A lower bound from overlapping impurity models for an acyclic C₁₄H₁₆ non-Kekulé diradical in the Hubbard model

The molecule is C₁₄H₁₆, with the SMILES [CH2]C=C(C(=C)C=C)C(=C)C([CH2])=CC=C. Its 14 carbons, numbered in that order, have one π orbital each, and the 13 bonds are 1–2–3–4–5, 6–7, 8–9, 10–11, 12–13–14, 3–8, 4–6, 8–10 and 10–12. The Hamiltonian is H = −t Σ hᵢⱼ + U Σ nᵢ↑nᵢ↓, where hᵢⱼ = Σσ (c†ᵢσ cⱼσ + h.c.) hops along a bond. Here t = 1 and U = 4, so energies are in units of t.

We bound E₀, the lowest energy of this finite lattice model with 14 π electrons, by writing H as small impurity models plus free electrons.

Bounds are rounded outwards (lower ones down, upper ones up). Gaps and their percentages come from the printed numbers.

The Hückel levels are ±2.276, ±1.848, ±1.414, ±1.186, ±0.765, ±0.642 and 0 (twice), so 14 free electrons leave an open shell, with two in the two orbitals at 0. The best determinant found, which breaks spin symmetry with |n↑ − n↓| up to 0.88, gives −6.019 and a matrix-product state of bond dimension 320 gives E₀ ≤ −7.415. The difference, 1.396, serves as the correlation energy.

Let P be the spin-summed density matrix of free electrons at a temperature τ. For τ = 1, the best of seven tried for single atoms, the chemical potential is 0.00 and the occupations, each rounded from its full value, are 1.81, 1.73, 1.61, 1.53, 1.37, 1.31, 1.00 (×2), 0.69, 0.63, 0.47, 0.39, 0.27 and 0.19. In P, atom i is tied to just one other orbital, its bath fᵢ ∝ Σ Pᵢⱼcⱼ over j ≠ i. Since 4n↑n↓ = 2(n − 1)² + 2(n − 1), we take from H, for each atom, the two-orbital piece 2(nᵢ − 1)² − vΣσ(c†ᵢσfᵢσ + h.c.), with fᵢ normalized. What remains has no interaction, and the lowest energies of all the parts add up to a lower bound, although the fᵢ overlap. A piece's lowest energy is 1 − √(1 + 4v²). Below, fᵢ is row i of 100P, rounded and without its smallest entries; v is tuned; and the slack is the piece's mean in the trial state less its bound.

atom | fᵢ ∝ | v | energy ≥ | slack
1 | 43c₂ − 3c₄ − 3c₈ | 0.43 | −0.3190 | 0.060
2 | 43c₁ + 38c₃ − 3c₅ − 3c₉ − 2c₆ − 2c₁₀ | 0.65 | −0.6402 | 0.094
3 | 38c₂ + 36c₄ + 36c₈ − 3c₇ − 2c₁₁ − 2c₁₂ | 0.67 | −0.6721 | 0.211
4 | 41c₅ + 38c₆ + 36c₃ − 3c₁ − 2c₉ − 2c₁₀ | 0.76 | −0.8195 | 0.155
5 | 41c₄ − 3c₂ − 3c₇ − 2c₈ | 0.4 | −0.2807 | 0.078
6 | 44c₇ + 38c₄ − 2c₂ − 2c₈ | 0.65 | −0.6402 | 0.098
7 | 44c₆ − 3c₃ − 3c₅ | 0.43 | −0.3190 | 0.035
8 | 41c₉ + 36c₃ + 36c₁₀ − 3c₁ − 2c₅ − 2c₆ − 2c₁₃ | 0.77 | −0.8362 | 0.151
9 | 41c₈ − 3c₂ − 3c₁₁ − 3c₁₂ − 2c₄ | 0.39 | −0.2683 | 0.082
10 | 41c₁₁ + 38c₁₂ + 36c₈ − 3c₁₄ − 2c₂ − 2c₄ | 0.76 | −0.8195 | 0.143
11 | 41c₁₀ − 3c₉ − 3c₁₃ − 2c₃ | 0.39 | −0.2683 | 0.088
12 | 41c₁₃ + 38c₁₀ − 3c₉ − 2c₃ | 0.56 | −0.5015 | 0.165
13 | 43c₁₄ + 41c₁₂ − 3c₁₁ − 2c₈ | 0.71 | −0.7368 | 0.100
14 | 43c₁₃ − 3c₁₀ | 0.44 | −0.3321 | 0.073

The 14 pieces add up to at least −7.4534. H's one-body matrix less theirs has eigenvalues e = ±0.4984, ±0.2715, ±0.1032, ±0.0367, ±0.0098, ±0.0023 and ±0.0011, and the remainder is Σ e(n − 1) over those orbitals. With 14 electrons Σ e(n − 1) is at least −1.846, so E₀ ≥ −1.846 − 7.4534 = −9.2994. The 14 pieces' slacks add up to 1.533, which is 81% of the 1.8844 between this and the upper bound.

With P unrounded, τ sets how far the baths reach. A piece can also be a bond with its baths (orthogonalized to it and each other), any one-body terms and tuned shares of U. Each bound is found and verified in about 0.2 s for atoms and 1.2 s for bonds, and gaps are shares of the correlation energy.

τ | neighbours' share of Σ Pᵢⱼ², i ≠ j | E₀ ≥ from 14 atoms | gap | E₀ ≥ from 13 bonds | gap
0.1 | 91% | −10.110 | 193% | −8.418 | 72%
0.2 | 92% | −9.987 | 184% | −8.382 | 69%
0.3 | 94% | −9.761 | 168% | −8.294 | 63%
0.5 | 97% | −9.435 | 145% | −8.109 | 50%
0.7 | 99% | −9.310 | 136% | −7.995 | 42%
1 | 99% | −9.276 | 133% | −7.926 | 37%
2 | 99.9% | −9.341 | 138% | −7.953 | 39%

Without baths, the bounds and gaps are −16.263 (634%) for atoms, −12.392 (357%) for bonds, −9.402 (142%) for triples and −8.053 (46%) for connected sets of four. At best, −7.926 ≤ E₀ ≤ −7.415. At other U, the best of those temperatures give:

U | best determinant | E₀ ≤ | τ | E₀ ≥ from atoms | gap | τ | E₀ ≥ from bonds | gap
0.5 | −14.593 | −14.661 | 0.1 | −15.025 | 535% | 0.1 | −14.765 | 153%
1 | −12.948 | −13.216 | 0.2 | −13.903 | 256% | 0.2 | −13.435 | 82%
2 | −9.886 | −10.772 | 0.3 | −12.060 | 145% | 0.7 | −11.182 | 46%
8 | −3.187 | −4.258 | 2 | −5.901 | 153% | 2 | −4.658 | 37%